Four strictly correlated electrons in a row of two model atoms

On a continuous line, the density ρ is a sum of normalized peaks, with weights 0.75 for exp(−|x|) and 3.25 for exp(−1.5|x − 4|). Pairs at distance d repel with w = exp(−d/2). V is the least mean repulsion of any plan, a joint distribution of the four positions with density ρ.

Bounds on the repulsion are rounded outwards (lower ones down, upper ones up), but the terms of a sum to the nearest. Gaps come from the printed numbers.

Let N(x) be the mean number to the left of x. For falling, convex w, Seidl's plan is optimal (Colombo, De Pascale and Di Marino): draw t uniformly from (0, 1), and put the electrons where N(x) = t, t + 1, t + 2 and t + 3. It keeps the count in every interval as steady as whole numbers allow. Here the electrons' territories meet at x = 2.81, 3.83 and 4.33.

To bound its energy, cut t into K equal slices. Since w is convex, a pair's mean repulsion in a slice is at least w at its mean distance (Jensen), and at most the chord of w there, drawn across all distances that the positions' ranges allow (w at the least, if they are unbounded). For K = 5, with the chords from unrounded positions:
t | ranges of the positions | mean positions | repulsion ≥ | ≤
0 to 0.2 | −∞ to −0.64, 2.81 to 3.17, 3.83 to 3.93, 4.33 to 4.48 | −1.6338, 3.0034, 3.8796, 4.3987 | 0.0984 + 0.0635 + 0.0490 + 0.6453 + 0.4978 + 0.7714 ≥ 2.125 | 2.294
0.2 to 0.4 | −0.64 to 0.06, 3.17 to 3.40, 3.93 to 4.01, 4.48 to 4.67 | −0.252, 3.291, 3.971, 4.567 | 0.1701 + 0.1211 + 0.0899 + 0.7118 + 0.5283 + 0.7423 ≥ 2.363 | 2.380
0.4 to 0.6 | 0.06 to 0.83, 3.40 to 3.58, 4.01 to 4.10, 4.67 to 4.94 | 0.3988, 3.4927, 4.0567, 4.7945 | 0.2129 + 0.1606 + 0.1110 + 0.7543 + 0.5216 + 0.6915 ≥ 2.451 | 2.474
0.6 to 0.8 | 0.83 to 2.11, 3.58 to 3.71, 4.10 to 4.21, 4.94 to 5.40 | 1.469, 3.648, 4.152, 5.144 | 0.3364 + 0.2615 + 0.1592 + 0.7772 + 0.4733 + 0.6090 ≥ 2.616 | 2.682
0.8 to 1 | 2.11 to 2.81, 3.71 to 3.83, 4.21 to 4.33, 5.40 to ∞ | 2.5086, 3.7737, 4.2643, 6.0718 | 0.5312 + 0.4157 + 0.1684 + 0.7825 + 0.3169 + 0.4050 ≥ 2.619 | 3.064

Averaging over the slices, with the last upper bound standing for V in gap/V:
K | V ≥ | V ≤ | gap/V | time
1 | 2.32 | 4.64 | 95% | <0.01 s
2 | 2.39 | 3.01 | 25% | 0.01 s
5 | 2.4348 | 2.5788 | 5.9% | 0.02 s
20 | 2.4475 | 2.4662 | 0.76% | 0.07 s
100 | 2.44960 | 2.45153 | 0.079% | 0.3 s
500 | 2.449838 | 2.450048 | 0.0086% | 2 s

The dual certificate is the Kantorovich potential u, whose slope at x is the leftward force from the other electrons when one is at x. With u(−∞) = 0, uncertified and from unrounded positions:
x | ρ | N(x) | the others | u′ | u
−3 | 0.019 | 0.019 | 2.9, 3.8, 4.3 | 0.06 | 0.11
−2 | 0.051 | 0.051 | 2.9, 3.9, 4.4 | 0.09 | 0.18
−1 | 0.14 | 0.139 | 3.1, 3.9, 4.4 | 0.14 | 0.30
0 | 0.38 | 0.379 | 3.4, 4.0, 4.6 | 0.21 | 0.47
1 | 0.17 | 0.630 | 3.6, 4.1, 5.0 | 0.31 | 0.73
2 | 0.17 | 0.780 | 3.7, 4.2, 5.3 | 0.47 | 1.11
3 | 0.56 | 1.094 | −1.4, 3.9, 4.4 | 0.52 | 1.65
4 | 2.4 | 2.368 | 0.0, 3.4, 4.6 | −0.07 | 2.06
5 | 0.55 | 3.635 | 1.0, 3.6, 4.1 | −0.64 | 1.53
6 | 0.12 | 3.918 | 2.6, 3.8, 4.3 | −0.47 | 0.96
7 | 0.027 | 3.982 | 2.8, 3.8, 4.3 | −0.29 | 0.59

Moving the peaks, with their shapes fixed (K = 200):
centres | V ≥ | V ≤
0, 2 | 2.92194 | 2.92290
0, 3 | 2.65108 | 2.65191
0, 6 | 2.22684 | 2.22752
0, 8 | 2.13840 | 2.13907